From DQG towards DQG+T1+T2, one inequality at a time: the H₈²⁺ cube at 1.3 Å, (6e, 8o)

The 8 protons form a cube with the edge 1.3 Å. H is the Coulomb Hamiltonian of 6 electrons in all 8 orbitals of STO-6G, taken as natural orbitals of the lowest ¹Ag. This finite model is defined by its integrals in double precision, and its lower bounds say nothing about the continuum.

Orbitals (D2h labels):
1 (ag), 2 (b₂u), 3 (b₃u), 4 (b₁u): σ
5 (b₂g), 6 (b₃g), 7 (ag), 8 (b₁u): σ*

The determinant Φ with occupations |22200000⟩ lies at −2.8258 hartree. E is H's lowest singlet eigenvalue, in millihartree (mEh) from there, and −E will be called the correlation energy. Starting from the DQG lower bound, how much does each short violated inequality of type T1 or T2 buy?

Energy bounds are rounded outwards (lower ones down, upper ones up). The gaps and percentages that follow come from the printed numbers.

⟨H⟩ is linear in the one- and two-electron density matrices (the moments), so its minimum under conditions that every state obeys is a lower bound, here certified in interval arithmetic. The minimizing moments are called the optimum. With annihilators a, occupations n = a†a and their total N, ⟨B†B⟩ ≥ 0 for any linear combination B of monomials aa (D), a†a† (Q) or a†a (G). For aaa (T1) or a†aa (T2), the three-electron terms cancel in ⟨B†B + BB†⟩ ≥ 0. The moments are spin-invariant, and obey the sum rules ⟨X(N − 6)⟩ = ⟨XS_z⟩ = 0 for X = 1 or a†a.

Full CI (176 ¹Ag functions) gives a state Ψ with the leading weights |22200000⟩ 0.574, |22020000⟩ 0.143, |20220000⟩ 0.143, |12111000⟩ 0.030, |11210100⟩ 0.030, |22010001⟩ 0.0093 and occupations 1.912, 1.588, 1.588, 0.707, 0.066, 0.066, 0.042, 0.031. With such a weight, Φ may lie well above the Hartree–Fock determinant, which would make relative gaps look smaller. Another singlet has practically the same energy, so an optimum may resemble a mixture of states more than Ψ. Ψ proves E ≤ −204.26 and is numerically exact, so a lower bound's gap to that is its own slack. DQG gives E ≥ −264.5, a gap of 29% of the correlation energy, and DQG+T1+T2 gives E ≥ −218.11 (6.8%, in 1.2 s). Each step below finds a few monomials that expose a violation in the last optimum, imposes the condition on all their combinations (a small block of its matrix), and minimizes again. Progress is given as a share of the way from DQG to DQG+T1+T2. Moments are uncertified, and those of the DQG optimum include the occupations 1.894, 1.276, 1.276, 1.276, 0.084, 0.084, 0.084, 0.027.

Step 1. The optimum violates T2 on orbitals 1, 4 [σ] and 7 [σ*]. For B = a†₄↓a₇↓a₁↑ (braces are anticommutators), {B†, B} = n₁↑(1−n₄↓)n₇↓ + (1−n₁↑)n₄↓(1−n₇↓) = n₄↓ − n₁↑n₄↓ + n₁↑n₇↓ − n₄↓n₇↓ has the mean 0.023 in Ψ, but −0.008 in that optimum. Then E ≥ −264.4, up by 0.1, and 0.2% of the way.

Step 2. The optimum violates T2 on orbitals 1, 2, 3 [σ] and 5, 6 [σ*]. Take B₁ = a†₂↓a₆↓a₁↑ and B₂ = a†₃↓a₅↓a₁↑.
rounded mean of | Ψ | after step 1
{B₁†, B₁} = n₁↑(1−n₂↓)n₆↓ + (1−n₁↑)n₂↓(1−n₆↓) = n₂↓ − n₁↑n₂↓ + n₁↑n₆↓ − n₂↓n₆↓ | 0.033 | 0.012
{B₂†, B₂} = n₁↑(1−n₃↓)n₅↓ + (1−n₁↑)n₃↓(1−n₅↓) | 0.033 | 0.012
{B₁†, B₂} = −[n₁↑ + (1−n₁↑)]a†₃↓a†₆↓a₅↓a₂↓ = −a†₃↓a†₆↓a₅↓a₂↓ | 0.015 | 0.023
In the last column the cross term's size exceeds the Cauchy–Schwarz limit √(0.012×0.012) = 0.012. For B = B₁ − B₂, ⟨B†B + BB†⟩ = 0.012 + 0.012 − 2×0.023 = −0.022, against 0.036 in Ψ. Then E ≥ −264.0, up by 0.4, and 1.1% of the way.

Step 3. The optimum violates T2 on orbitals 4 [σ] and 6, 7 [σ*]. Take B₁ = a†₇↓a₆↑a₄↓ and B₂ = a†₇↑a₆↑a₄↑.
rounded mean of | Ψ | after step 2
{B₁†, B₁} = n₄↓n₆↑(1−n₇↓) + (1−n₄↓)(1−n₆↑)n₇↓ = n₇↓ + n₄↓n₆↑ − n₄↓n₇↓ − n₆↑n₇↓ | 0.030 | 0.006
{B₂†, B₂} = n₄↑n₆↑(1−n₇↑) + (1−n₄↑)(1−n₆↑)n₇↑ | 0.018 | −0.001
{B₁†, B₂} = −[n₆↑ + (1−n₆↑)]a†₄↓a†₇↑a₇↓a₄↑ = −a†₄↓a†₇↑a₇↓a₄↑ | 0.000 | −0.013
The last column's −0.001 for B₂ is already impossible, and the cross term makes it worse. For B = B₁ + B₂, ⟨B†B + BB†⟩ = 0.006 − 0.001 − 2×0.013 = −0.021, against 0.048 in Ψ. Then E ≥ −263.8, up by 0.2, and 1.5% of the way.

Step 4. The optimum violates T2 on orbitals 2 [σ] and 5, 7 [σ*]. Take B₁ = a†₇↓a₅↑a₂↑ and B₂ = a†₅↓a₇↑a₂↑.
rounded mean of | Ψ | after step 3
{B₁†, B₁} = n₂↑n₅↑(1−n₇↓) + (1−n₂↑)(1−n₅↑)n₇↓ = n₇↓ + n₂↑n₅↑ − n₂↑n₇↓ − n₅↑n₇↓ | 0.037 | 0.028
{B₂†, B₂} = n₂↑(1−n₅↓)n₇↑ + (1−n₂↑)n₅↓(1−n₇↑) | 0.013 | 0.001
{B₁†, B₂} = −[n₂↑ + (1−n₂↑)]a†₅↑a†₅↓a₇↓a₇↑ = −a†₅↑a†₅↓a₇↓a₇↑ | −0.009 | −0.016
In the last column the cross term's size exceeds the Cauchy–Schwarz limit √(0.028×0.001) = 0.005. For B = B₁ + 2B₂, ⟨B†B + BB†⟩ = 0.028 + 4×0.001 − 4×0.016 = −0.032, against 0.053 in Ψ. Then E ≥ −263.8, with no visible gain.

Step 5. The optimum violates T2 on orbitals 4 [σ] and 5, 6 [σ*]. Take B₁ = a†₅↓a₅↑a₄↑ and B₂ = a†₆↓a₆↑a₄↑.
rounded mean of | Ψ | after step 4
{B₁†, B₁} = n₄↑n₅↑(1−n₅↓) + (1−n₄↑)(1−n₅↑)n₅↓ = n₅↓ + n₄↑n₅↑ − n₄↑n₅↓ − n₅↑n₅↓ | 0.007 | −0.002
{B₂†, B₂} = n₄↑n₆↑(1−n₆↓) + (1−n₄↑)(1−n₆↑)n₆↓ | 0.007 | −0.002
{B₁†, B₂} = [n₄↑ + (1−n₄↑)]a†₅↑a†₆↓a₆↑a₅↓ = a†₅↑a†₆↓a₆↑a₅↓ | −0.001 | 0.006
The last column's −0.002 for B₁ is already impossible, and the cross term makes it worse. For B = B₁ − B₂, ⟨B†B + BB†⟩ = −0.002 − 0.002 − 2×0.006 = −0.016, against 0.016 in Ψ. Then E ≥ −263.6, up by 0.2, and 1.9% of the way.

Step 6. The optimum violates T2 on orbitals 2, 3, 4 [σ]. Take B₁ = a†₄↑a₃↑a₂↑ and B₂ = a†₂↓a₄↓a₃↑.
rounded mean of | Ψ | after step 5
{B₁†, B₁} = n₂↑n₃↑(1−n₄↑) + (1−n₂↑)(1−n₃↑)n₄↑ = n₄↑ + n₂↑n₃↑ − n₂↑n₄↑ − n₃↑n₄↑ | 0.609 | 0.329
{B₂†, B₂} = (1−n₂↓)n₃↑n₄↓ + n₂↓(1−n₃↑)(1−n₄↓) | 0.180 | 0.082
{B₁†, B₂} = −[n₃↑ + (1−n₃↑)]a†₂↑a†₂↓a₄↓a₄↑ = −a†₂↑a†₂↓a₄↓a₄↑ | 0.298 | 0.170
In the last column the cross term's size exceeds the Cauchy–Schwarz limit √(0.329×0.082) = 0.164. For B = B₁ − 2B₂, ⟨B†B + BB†⟩ = 0.329 + 4×0.082 − 4×0.170 = −0.023, against 0.137 in Ψ. Then E ≥ −263.6, with no visible gain.

Step 7. The optimum violates T1 on orbitals 3, 4 [σ] and 5, 7 [σ*]. Take B₁ = a₇↑a₅↓a₅↑, B₂ = a₇↑a₄↓a₄↑ and B₃ = a₇↑a₃↓a₃↑.
rounded mean of | Ψ | after step 6
{B₁†, B₁} = n₅↑n₅↓n₇↑ + (1−n₅↑)(1−n₅↓)(1−n₇↑) = 1 − n₅↑ − n₅↓ − n₇↑ + n₅↑n₅↓ + n₅↑n₇↑ + n₅↓n₇↑ | 0.928 | 0.937
{B₂†, B₂} = n₄↑n₄↓n₇↑ + (1−n₄↑)(1−n₄↓)(1−n₇↑) | 0.603 | 0.353
{B₃†, B₃} = n₃↑n₃↓n₇↑ + (1−n₃↑)(1−n₃↓)(1−n₇↑) | 0.177 | 0.074
{B₁†, B₂} = [n₇↑ + (1−n₇↑)]a†₅↑a†₅↓a₄↓a₄↑ = a†₅↑a†₅↓a₄↓a₄↑ | 0.014 | −0.049
{B₁†, B₃} = [n₇↑ + (1−n₇↑)]a†₅↑a†₅↓a₃↓a₃↑ = a†₅↑a†₅↓a₃↓a₃↑ | −0.079 | −0.061
{B₂†, B₃} = [n₇↑ + (1−n₇↑)]a†₄↑a†₄↓a₃↓a₃↑ = a†₄↑a†₄↓a₃↓a₃↑ | −0.298 | −0.164
For B = B₁ + 3B₂ + 7B₃, the last column gives ⟨B†B + BB†⟩ = 0.937 + 9×0.353 + 49×0.074 − 6×0.049 − 14×0.061 − 42×0.164 = −0.296, against 1.490 in Ψ. Then E ≥ −263.5, up by 0.1, and 2.2% of the way.

Step 8. The optimum violates T2 on orbitals 4 [σ] and 5, 7 [σ*]. Take B₁ = a†₇↓a₅↑a₄↓ and B₂ = a†₇↑a₅↑a₄↑.
rounded mean of | Ψ | after step 7
{B₁†, B₁} = n₄↓n₅↑(1−n₇↓) + (1−n₄↓)(1−n₅↑)n₇↓ = n₇↓ + n₄↓n₅↑ − n₄↓n₇↓ − n₅↑n₇↓ | 0.030 | 0.008
{B₂†, B₂} = n₄↑n₅↑(1−n₇↑) + (1−n₄↑)(1−n₅↑)n₇↑ | 0.018 | −0.002
{B₁†, B₂} = −[n₅↑ + (1−n₅↑)]a†₄↓a†₇↑a₇↓a₄↑ = −a†₄↓a†₇↑a₇↓a₄↑ | 0.000 | −0.011
The last column's −0.002 for B₂ is already impossible, and the cross term makes it worse. For B = B₁ + B₂, ⟨B†B + BB†⟩ = 0.008 − 0.002 − 2×0.011 = −0.016, against 0.048 in Ψ. Then E ≥ −263.4, up by 0.1, and 2.4% of the way.

Some later steps, taken in the same way:
step | type | the block's lowest eigenvalue | E ≥ | of the way | gap over −E
10 | T2 | −0.0077 | −263.1 | 3.0% | 29%
15 | T1 | −0.0056 | −262.5 | 4.3% | 29%
20 | T2 | −0.0039 | −261.6 | 6.3% | 28%
30 | T2 | −0.0014 | −260.2 | 9.3% | 27%
40 | T2 | −0.0014 | −259.8 | 10% | 27%

At step 10, withdrawing the block of step 1, 2, 3, 4, 5, 6, 7 or 8 would cost 0.6, 0.6, 0.3, 0.1, 0.2, under 0.1, 0.2 or 0.1 mEh. After step 40, the whole matrices still have an eigenvalue of −0.015 in T1 and −0.023 in T2.